Counting the levels of a potential that changes its power

In the continuum in three dimensions, H = −∇² + V(r) (ħ = 1, mass ½), with V(r) = 4r arctan(r). For E = 26, 20 and 15, limit the number N(ℓ) of levels below E with angular momentum ℓ, and the total Σ(2ℓ + 1)N(ℓ).

Limits and their constants are rounded outwards to the digits shown (lower ones down, upper ones up), before being turned into whole counts. The tables' limits and the percentages come from the printed numbers.

In t = ln r, N(ℓ) counts the levels of −d²/dt² − q below −λ², where λ = ℓ + ½ and q = r²(E − V). At E = 26, q = 26r² − 4r³ arctan(r), which peaks at r ≈ 3.2 and vanishes at 4.77. As q ≤ 100.07 ≤ 10.5², only ℓ ≤ 9 can count (Hardy). Each nodal interval needs its own share of ∫q₊^p dt, where q₊ = max(q, 0) (Bargmann for p = 1, otherwise Glaser–Martin–Grosse–Thirring):
∫q₊ dt ≈ 111.441, times 1/2, gives N ≤ 55.73/λ
∫q₊² dt ≈ 7543.3, times 3/16, gives N ≤ 1414.4/λ³
∫q₊⁴ dt ≈ 5.2205×10⁷, times 945/8192, gives N ≤ 6023000/λ⁷
∫√q₊ dt ≈ 17.117, times 2/π, gives N ≤ 10.90, as V is monotonic (Calogero–Cohn)
Solvable wells in t, with y ∝ r^b, give both limits. Morse's c + A(2y − y²) has ⌈(√A − √(λ² − c))/|b| − ½⌉ levels. A negative count means none. Interval arithmetic proves:
(a) Aimed at ℓ = 0, y = (r/3.2)² allows q ≥ 100(2y − y²), so N ≥ ⌈4.500 − λ/2⌉.
(b) Aimed at ℓ = 0, y = (r/3.2)^(3/2) allows q ≤ 0.09 + 100(2y − y²), so N ≤ ⌈37/6 − 2√(λ² − 0.09)/3⌉.
The table has the three integral limits that depend on λ, which are to be rounded down, and the lettered ones, which are to be rounded up. Then come the range that all the limits prove, Calogero and Cohn's included, and the true N from a validated node count.
ℓ | p=1 | p=2 | p=4 | (a) | (b) | proved | N
0 | 111.5 | 11400 | 771000000 | 4.25 | 5.90 | 5–6 | 5
1 | 37.2 | 420 | 353000 | 3.75 | 5.19 | 4–6 | 5
2 | 22.3 | 90.6 | 9870 | 3.25 | 4.52 | 4–5 | 4
3 | 15.93 | 32.99 | 937 | 2.75 | 3.85 | 3–4 | 4
4 | 12.4 | 15.6 | 162 | 2.25 | 3.18 | 3–4 | 3
5 | 10.2 | 8.51 | 39.6 | 1.75 | 2.51 | 2–3 | 3
6 | 8.58 | 5.16 | 12.3 | 1.25 | 1.84 | 2 | 2
7 | 7.44 | 3.36 | 4.52 | 0.75 | 1.18 | 1–2 | 1
8 | 6.56 | 2.31 | 1.88 | 0.25 | 0.51 | 1 | 1
9 | 5.87 | 1.65 | 0.87 | −0.25 | −0.16 | 0 | 0
The total, 186, is bracketed by 5 + 12 + 20 + 21 + 27 + 22 + 26 + 15 + 17 = 165 and 6 + 18 + 25 + 28 + 36 + 33 + 26 + 30 + 17 = 219. For ℓ ≤ 9, Bargmann alone allows 1061, and all the integrals 465. Numerically, as λ rises from ½, N drops at λ ≈ 1.86, 3.74, 5.58, 7.37 and 9.13. These have Σλ ≈ 27.68 and Σλ³ ≈ 1394, which are 50% and 99% of their Lieb–Thirring limits, 55.73 and 1414.4.

At E = 20, q = 20r² − 4r³ arctan(r), which peaks at r ≈ 2.5 and vanishes at 3.81. As q ≤ 50.66 ≤ 7.5², only ℓ ≤ 6 can count. The integrals are about 56.105, 1923.0, 3412000 and 12.116, so N ≤ 28.06/λ, 360.6/λ³, 393600/λ⁷ and 7.72.
(a) Aimed at ℓ = 0, y = (r/2.6)² allows q ≥ 50(2y − y²), so N ≥ ⌈3.035 − λ/2⌉.
(b) Aimed at ℓ = 0, y = (r/2.5)^(3/2) allows q ≤ 52(2y − y²), so N ≤ ⌈4.308 − 2λ/3⌉.
ℓ | p=1 | p=2 | p=4 | (a) | (b) | proved | N
0 | 56.2 | 2890 | 50400000 | 2.78 | 3.98 | 3–4 | 4
1 | 18.8 | 107 | 23100 | 2.28 | 3.31 | 3–4 | 3
2 | 11.3 | 23.1 | 645 | 1.78 | 2.65 | 2–3 | 3
3 | 8.02 | 8.42 | 61.2 | 1.28 | 1.98 | 2 | 2
4 | 6.24 | 3.96 | 10.6 | 0.78 | 1.31 | 1–2 | 1
5 | 5.11 | 2.17 | 2.59 | 0.28 | 0.65 | 1 | 1
6 | 4.32 | 1.32 | 0.81 | −0.22 | −0.02 | 0 | 0
The total, 62, is bracketed by 3 + 9 + 10 + 14 + 9 + 11 = 56 and 4 + 12 + 15 + 14 + 18 + 11 = 74.

At E = 15, q = 15r² − 4r³ arctan(r), which peaks at r ≈ 2.0 and vanishes at 3.00. As q ≤ 24.58 ≤ 5.5², only ℓ ≤ 4 can count. The integrals are about 26.9993, 448.90, 187500 and 8.3788, so N ≤ 13.4997/λ, 84.17/λ³, 21630/λ⁷ and 5.34.
(a) Aimed at ℓ = 0, y = (r/2)² allows q ≥ 24(2y − y²), so N ≥ ⌈1.949 − λ/2⌉.
(b) Aimed at ℓ = 0, y = (r/2)^(3/2) allows q ≤ 25(2y − y²), so N ≤ ⌈17/6 − 2λ/3⌉.
ℓ | p=1 | p=2 | p=4 | (a) | (b) | proved | N
0 | 26.9994 | 674 | 2770000 | 1.69 | 2.50 | 2–3 | 2
1 | 8.9998 | 24.94 | 1270 | 1.19 | 1.84 | 2 | 2
2 | 5.40 | 5.39 | 35.5 | 0.69 | 1.17 | 1–2 | 1
3 | 3.86 | 1.97 | 3.37 | 0.19 | 0.50 | 1 | 1
4 | 2.99994 | 0.93 | 0.58 | −0.31 | −0.16 | 0 | 0
The total, 20, is bracketed by 2 + 6 + 5 + 7 = 20 and 3 + 6 + 10 + 7 = 26.